The Hartree–Fock weight in TeO₂, from energy moments

TeO₂ lies in the yz plane, with z pointing from Te along the bisector of its two equal bonds. It has Te–O = 1.83 Å and ∠OTeO = 112°. Ĥ is the Coulomb Hamiltonian of 10 electrons (30 more are frozen) in 9 orbitals: 8a₁² 3b₁² 6b₂² 9a₁² 2a₂² of Hartree–Fock (RHF) in def2-TZVP (whose core potential replaces a further 28 electrons, not counted in the labels), and the span of their 4 most occupied MP2 natural virtuals. Its rounded integrals define a finite-basis problem, not the continuum one. Energies are in mEh, with totals counted from E(RHF) = −416.658 Eh. The Fock levels are 8a₁ −556, 3b₁ −523, 6b₂ −478, 9a₁ −447, 2a₂ −441, 4b₁ 69, 7b₂ 357, 10a₁ 361 and 3a₂ 810. Percentages are uncertified weights of vectors in excitations i → a of the RHF determinant (only the largest are listed).

ψ is the lowest of 1368 ¹A₁ states (in C₂v), with energy E₀. Bound w = |⟨Φ|ψ⟩|², for the RHF determinant Φ, from its Lanczos coefficients a_k (diagonal) and b_k, which encode its energy moments, and a sharp floor under the second level. Bounds are rounded outwards. Widths are taken from the printed bounds; other table entries, intermediate steps and diagnostics use unrounded values.

As exceptions, (V/D)², the share of the variance and the share of the slack come from the printed numbers.

The second ¹A₁ level (50% 3b₁ → 4b₁), rounded down, is β = 156. A verified Cholesky factorization of Ĥ − β plus a rank-one term proves that only ψ lies below it (this step needs the whole matrix, and is not timed below). So w is Φ's whole weight below 156. These are the heaviest excitations in ψ, each with the norm V and mean energy D of its part of ĤΦ, and the first-order weight (V/D)² (all uncertified):
excitation | coupling V | energy D | (V/D)² | weight in ψ
2a₂² → 4b₁² | 123 | 583 | 0.045 | 0.029
6b₂ 2a₂ → 4b₁ 10a₁ | 178 | 1029 | 0.030 | 0.017
9a₁ 2a₂ → 4b₁ 7b₂ | 156 | 1007 | 0.024 | 0.011
3b₁ 2a₂ → 4b₁ 3a₂ | 139 | 1578 | 0.0078 | 0.0099
3b₁² → 4b₁² | 94 | 674 | 0.019 | 0.0089

Their V² make up 51% of the variance, b₁² = 441.74². With a₁ = 0, Cantelli's inequality gives w ≥ 156²/(156² + 441.74²) ≈ 0.110. Next, a₂ = 1618.85, so the Ritz values are 809.425 ∓ √(809.425² + 441.74²) = −112.69 and 1731.54. As E₀ is below the first, averaging (Ĥ − 1731.54)² in Φ gives w ≤ (441.74² + 1731.54²)/1844.23² ≈ 0.939 (Gauss). For the other side, the pivots of the Lanczos matrix minus β start from d₁ = −156, with d₂ = 1618.85 − 156 + 441.74²/156 = 2713.7. Closing the chain with a* = β + b₂²/d₂ = 156 + 845.04²/2713.7 = 419.1 makes β an eigenvalue, with the levels −246.3, 156 and 2128.3 (Gauss–Radau) and the lowest eigenvector (1, −0.5577, 0.7081). No spectrum with these moments has less weight below β (Chebyshev–Markov–Stieltjes), so w ≥ 1/(1 + 0.5577² + 0.7081²) ≈ 0.551.

Repeating this for 10 steps (9 ms to find a_k and b_k), the lowest levels also enclose E₀ (Lehmann, Ritz). The last column uses the uncertified w = 0.8774:
k | a_k | b_k | d_k | a* | E₀ ≥ | E₀ ≤ | w ≥ | w ≤ | width/(1 − w)
1 | 0 | 442 | −156 | −1095 | −1250.9 | 0 | 0.110 | 1 | 7.3
2 | 1619 | 845 | 2714 | 419 | −246.4 | −112.6 | 0.551 | 0.939 | 3.2
3 | 2689 | 1318 | 2270 | 921 | −161.6 | −130.4 | 0.777 | 0.914 | 1.1
4 | 2796 | 1587 | 1875 | 1499 | −147.6 | −135.9 | 0.837 | 0.901 | 0.52
5 | 3135 | 1508 | 1636 | 1546 | −143.6 | −138.8 | 0.859 | 0.890 | 0.25
6 | 3581 | 1686 | 2035 | 1554 | −141.9 | −139.9 | 0.869 | 0.885 | 0.13
7 | 3533 | 1880 | 1979 | 1941 | −141.32 | −140.45 | 0.8741 | 0.8817 | 0.062
8 | 4058 | 2002 | 2116 | 2050 | −141.08 | −140.67 | 0.8761 | 0.8801 | 0.033
9 | 3435 | 1570 | 1385 | 1935 | −141.00 | −140.82 | 0.8769 | 0.8789 | 0.016
10 | 3158 | 1615 | 1223 | 2288 | −140.970 | −140.895 | 0.87718 | 0.87810 | 0.0075

At k = 3, 73% of the slack is in the lower bound, whose spectrum puts 0.16 at 156. The true second level has 0.014, and the heaviest excited levels have 0.014 at 156 (50% 3b₁ → 4b₁), 0.010 at 347 (52% 9a₁ → 10a₁) and 0.0084 at 477 (35% 8a₁ → 10a₁), uncertified. Lowering β to 8 or −82 would leave w ≥ 0.545 or 0.126. Knowing E₀ = −140.95 would give Eckart's w ≥ 156/296.95 ≈ 0.525, and Gordon's w ≤ 1/(1 + (140.95/441.74)²) ≈ 0.908, and then [0.824, 0.892] at k = 2, [0.862, 0.884] at k = 3 and [0.8716, 0.8801] at k = 4.

Varying ∠OTeO, with new orbitals each time:
∠OTeO | b₁ | a₂ | b₂ | β | w ≥ (Cantelli) | w at k = 2 | w later | heaviest excitation
112° | 442 | 1619 | 845 | 156 | 0.110 | [0.551, 0.939] | [0.8761, 0.8801] at k = 8 | 2.9% 2a₂² → 4b₁²
120° | 443 | 1606 | 843 | 155 | 0.109 | [0.548, 0.938] | [0.8739, 0.8778] at k = 8 | 2.7% 2a₂² → 4b₁²
140° | 447 | 1571 | 848 | 142 | 0.091 | [0.516, 0.935] | [0.8612, 0.8661] at k = 8 | 2.4% 6b₂ 2a₂ → 4b₁ 10a₁
160° | 455 | 1528 | 869 | 78 | 0.028 | [0.368, 0.930] | [0.8339, 0.8389] at k = 9 | 3.1% 6b₂ 2a₂ → 4b₁ 10a₁